Completing the square for He₅H¹⁰⁺ as a piece of the simple cubic lattice

Nuclei 1–6, of charges 2, 2, 1, 2, 2, 2, are fixed at (0,1,1), (1,0,1), (1,1,0), (1,1,1), (1,2,1) and (2,1,1). An electron in ℝ³, at distances r₁, …, r₆ from them, has H = −½Δ − 2/r₁ − 2/r₂ − 1/r₃ − 2/r₄ − 2/r₅ − 2/r₆ in atomic units. We bound its ground energy E from below by an inequality that holds point by point.

Bounds are rounded outwards (lower ones down, upper ones up). Gaps, and the percentages of them closed, come from the printed numbers.

For any real vector field F, ‖∇ψ + Fψ‖² ≥ 0 shows that E is at least the infimum of W = V + ½div F − ½|F|², V being H's potential. With unit vectors uᵢ pointing away from the nuclei, div uᵢ = 2/rᵢ. So F = 2u₁ + 2u₂ + u₃ + 2u₄ + 2u₅ + 2u₆ cancels V exactly, but reaches |F| = 11 far away and proves only E ≥ −60.5.

The point group C₄v makes the sites within {1,2,5,6} equivalent. The distances are
site | to 1 | to 2 | to 3 | to 4 | to 5 | to 6
1 | 0 | 1.41 | 1.41 | 1 | 1.41 | 2
3 | 1.41 | 1.41 | 0 | 1 | 1.41 | 1.41
4 | 1 | 1 | 1 | 0 | 1 | 1

Keep those cusps but let F = Σ fᵢuᵢ weaken with tᵢ = rᵢ/(rᵢ + 1). Then V + ½div F = Σ [(fᵢ − Zᵢ)/rᵢ + ½uᵢ·∇fᵢ], Zᵢ being the charges. Tuning the coefficients, and then searching among round ones nearby, gives
f₁ = 2 − 5.5t₁ − 7.5t₁² + t₁(t₂+t₅) + 3.5t₁t₄ + 0.5t₁t₆,
f₃ = 1 − 0.5t₃ − 3t₃² + 2t₃t₄,
f₄ = 2 − t₄ + 1.5t₄² + 5t₄(t₁+t₂+t₅+t₆) + 2t₄t₃,
and the others by symmetry. Far away every t is 1, so Σ fᵢ = 4×(−5) + (−0.5) + 24.5 = 4 and W = −8. At some nearer points, in floating point, with W from the two rounded columns before it:
point | all tᵢ | all fᵢ | V + ½div F | ½F² | W
centroid | 0.50 0.50 0.45 0.14 0.50 0.50 | −1.78 −1.78 0.28 3.46 −1.78 −1.78 | −9.237 | 2.000 | −11.237
midway 1–4 | 0.33 0.53 0.53 0.33 0.53 0.60 | 0.17 −1.75 0.25 5.50 −1.75 −2.57 | −9.674 | 0.885 | −10.559
midway 3–4 | 0.53 0.53 0.33 0.33 0.53 0.53 | −1.68 −1.68 0.72 5.57 −1.68 −1.68 | −8.567 | 1.704 | −10.271
midway 1–2 | 0.41 0.41 0.55 0.41 0.61 0.61 | −0.41 −0.41 0.27 6.55 −2.54 −2.54 | −8.829 | 2.371 | −11.200
midway 1–3 | 0.41 0.55 0.41 0.41 0.55 0.61 | −0.38 −1.79 0.62 6.59 −1.79 −2.49 | −8.283 | 2.652 | −10.935
At a nucleus W stays finite, but can depend on the direction of approach: −10.10 ± 0.48 at 1, −8.52 ± 1.82 at 3 and −10.44 ± 0.50 at 4. The lowest value that a search finds is −11.342, at the distances 0.20, 1.5, 1.6, 1.1, 1.5, 2.1 from the nuclei. Points prove nothing between them, so interval arithmetic covers space, up to symmetry, with about 200000 boxes, and proves W ≥ −11.35 in all of them and beyond. Hence E ≥ −11.35.

W is concave in the coefficients, so tuning them is a convex problem. The proved floors below come from unrounded coefficients, tuned with a penalty on their size and a margin far away to spare boxes; the last column is the optimum without those, on sample points and uncertified. If ten million boxes give no proof, the penalty is raised, and the table counts only the last try. Gaps are measured from the top of −10.9242 ≤ E ≤ −10.9166, which 16 Sturmian shells give in 4.7 s.
terms in fᵢ | coefficients | E ≥ | gap/(−E) | boxes | time | optimum
tᵢ | 3 | −15.4 | 41% | 2000 | 0.5 s | −15.3
up to tᵢ² | 6 | −13.8 | 26% | 30000 | 0.3 s | −13.7
up to tᵢ⁴ | 12 | −12 | 9.9% | 200000 | 0.5 s | −11.8
up to tᵢ², tᵢtⱼ | 14 | −11.16 | 2.2% | 2000000 | 7.8 s | −11.15
up to tᵢ³, tᵢtⱼ | 17 | −11.15 | 2.1% | 1000000 | 5.0 s | −11.12
up to tᵢ⁴, tᵢtⱼ, tᵢ²tⱼ, tᵢtⱼ² | 36 | −11.03 | 1.0% | 4000000 | 18 s | −10.94

From the optimum −13.7, two more powers of tᵢ close 68% of the gap, and the products tᵢtⱼ instead close 92%. Leaving out one product and its symmetric partners lowers the optimum −11.15 to −11.38 for t₁t₄ (1 apart), but widens the fourth row's optimal gap by under a fifth for t₁t₂ (1.41 apart), t₁t₃ (1.41 apart), t₁t₆ (2 apart) or t₃t₄ (1 apart).